Entropy of a four-state model with exclusions up to second neighbours on the square lattice

Each site of the infinite square lattice is in one of the states a, b, c, d. Nearest neighbours may not form the pairs ad or bc, and diagonal neighbours may not form the pairs bd or cd, in either order. All allowed configurations have weight 1. Bound κ = lim Z^(1/N), where Z sums these weights on a rectangle of N sites with free boundaries. The entropy per site is ln κ.

Bounds are rounded outwards (lower ones down, upper ones up). Gaps and percentages come from the printed numbers.

Let λₙ and μₙ be the growth factors of Z per row on an open strip and on a cylinder, with rows of n sites. Building Z column by column instead uses a matrix S that is symmetric, because the weights are mirror symmetric. Rayleigh's principle for S, with half of a strip as trial vector, gives κ^(n−m) ≥ λₙ/λₘ for odd m < n, and tr Sⁿ gives κⁿ ≤ μₙ for even n (Calkin–Wilf).

Each growth factor is the top eigenvalue of a transfer matrix T. Rows equivalent under spatial symmetry or exchanging b with c form one class, as do those joined by a slash, which continue alike. Entry (i, j) sums the weights of all rows of class j that can follow one of class i. Rows that are forbidden, or that nothing can follow, are left out.

Strip of 1, on a, b, d: T = [1 2 0; 1 1 1; 0 2 1], so λ₁ = 3.
Strip of 2, on aa, ab, bb, bd, dd: T = [1 4 2 0 0; 1 3 1 2 0; 1 2 1 0 0; 0 2 0 2 0; 0 0 0 0 1] has the characteristic factor x⁴ − 7x³ + 5x² + 11x + 2, so λ₂ ≈ 5.8009. Closing it changes nothing, so μ₂ = λ₂.
Strip of 3, on aaa, aab, aba, abb, abd, bab, bac, bbb, bbd, bdb/bdc, dbd, ddd: T = [1 4 2 4 0 2 2 2 0 0 0 0; 1 3 2 3 2 1 1 1 2 0 0 0; 1 4 1 2 0 2 2 1 0 4 0 0; 1 3 1 2 0 1 1 1 0 0 0 0; 0 2 0 0 0 2 2 0 0 4 0 0; 1 2 2 2 4 1 0 1 2 0 2 0; 1 2 2 2 4 0 1 0 2 0 2 0; 1 2 1 2 0 1 0 1 0 0 0 0; 0 2 0 0 0 1 1 0 0 0 0 0; 0 0 2 0 4 0 0 0 0 0 2 0; 0 0 0 0 0 2 2 0 0 4 0 0; 0 0 0 0 0 0 0 0 0 0 0 1], so λ₃ ≈ 12.693.
Cylinder of 3, on aaa, aab, abb, bbb, bbd, ddd: T = [1 6 6 2 0 0; 1 5 4 1 2 0; 1 4 3 1 0 0; 1 3 3 1 0 0; 0 2 0 0 0 0; 0 0 0 0 0 1] has the characteristic factor x⁴ − 10x³ − 8x² + 24x + 17, so μ₃ ≈ 10.529.
Cylinder of 4, on aaaa, aaab, aabb, abab, abac, abbb, abdb/abdc, bbbb, bbbd, bdbd/bdcd, dddd: T = [1 8 8 4 4 8 0 2 0 0 0; 1 7 6 3 3 5 4 1 2 0 0; 1 6 5 2 2 4 0 1 0 0 0; 1 6 4 3 2 4 8 1 2 4 0; 1 6 4 2 3 2 8 0 2 4 0; 1 5 4 2 1 4 0 1 0 0 0; 0 2 0 2 2 0 8 0 0 4 0; 1 4 4 2 0 4 0 1 0 0 0; 0 2 0 1 1 0 0 0 0 0 0; 0 0 0 2 2 0 8 0 0 4 0; 0 0 0 0 0 0 0 0 0 0 1], so μ₄ ≈ 23.988.

Each eigenvalue lies between a Rayleigh quotient and the largest ratio (Tv)ᵢ/vᵢ of a positive vector (Collatz–Wielandt), and what follows uses those enclosures unrounded, or the exact values. The table takes the best m, and gives the least gap so far in ln κ over the entropy, Δ ≈ 0.783 per site. The time at n = 5 includes finding μ₅.
n | m | κ ≥ | κ ≤ | gap/Δ | time
2 | 1 | 1.9336 | 2.4086 | 28% | <0.01 s
3 | 1 | 2.0569 | – | 20% | <0.01 s
4 | 3 | 2.1805 | 2.2131 | 1.9% | <0.01 s
5 | 3 | 2.1826 | – | 1.8% | 0.01 s
6 | 5 | 2.1857 | 2.1919 | 0.36% | 0.05 s
7 | 5 | 2.1860 | – | 0.34% | 0.04 s
8 | 7 | 2.1866 | 2.1881 | 0.088% | 1 s
9 | 7 | 2.1866 | – | 0.088% | 1 s

Parity matters here: μ₅^(1/5) = 2.1852 is below κ. The trial vector may also weight the states a, b, c, d along each side of the strip: (4, 3, 3, 1) lifts √(λ₃/λ₁) from 2.0569 to 2.1808, and (2, 2, 2, 1) lifts √(λ₅/λ₃) from 2.1826 to 2.1867.

Altogether 2.1867 ≤ κ ≤ 2.1881, so 0.78239 ≤ ln κ ≤ 0.78304. Averaging each interaction independently, like Pauling, gives κ ≈ 4 × (3/4)² × 9/16 = 1.2656, whose logarithm lies 70% of Δ below the lower bound.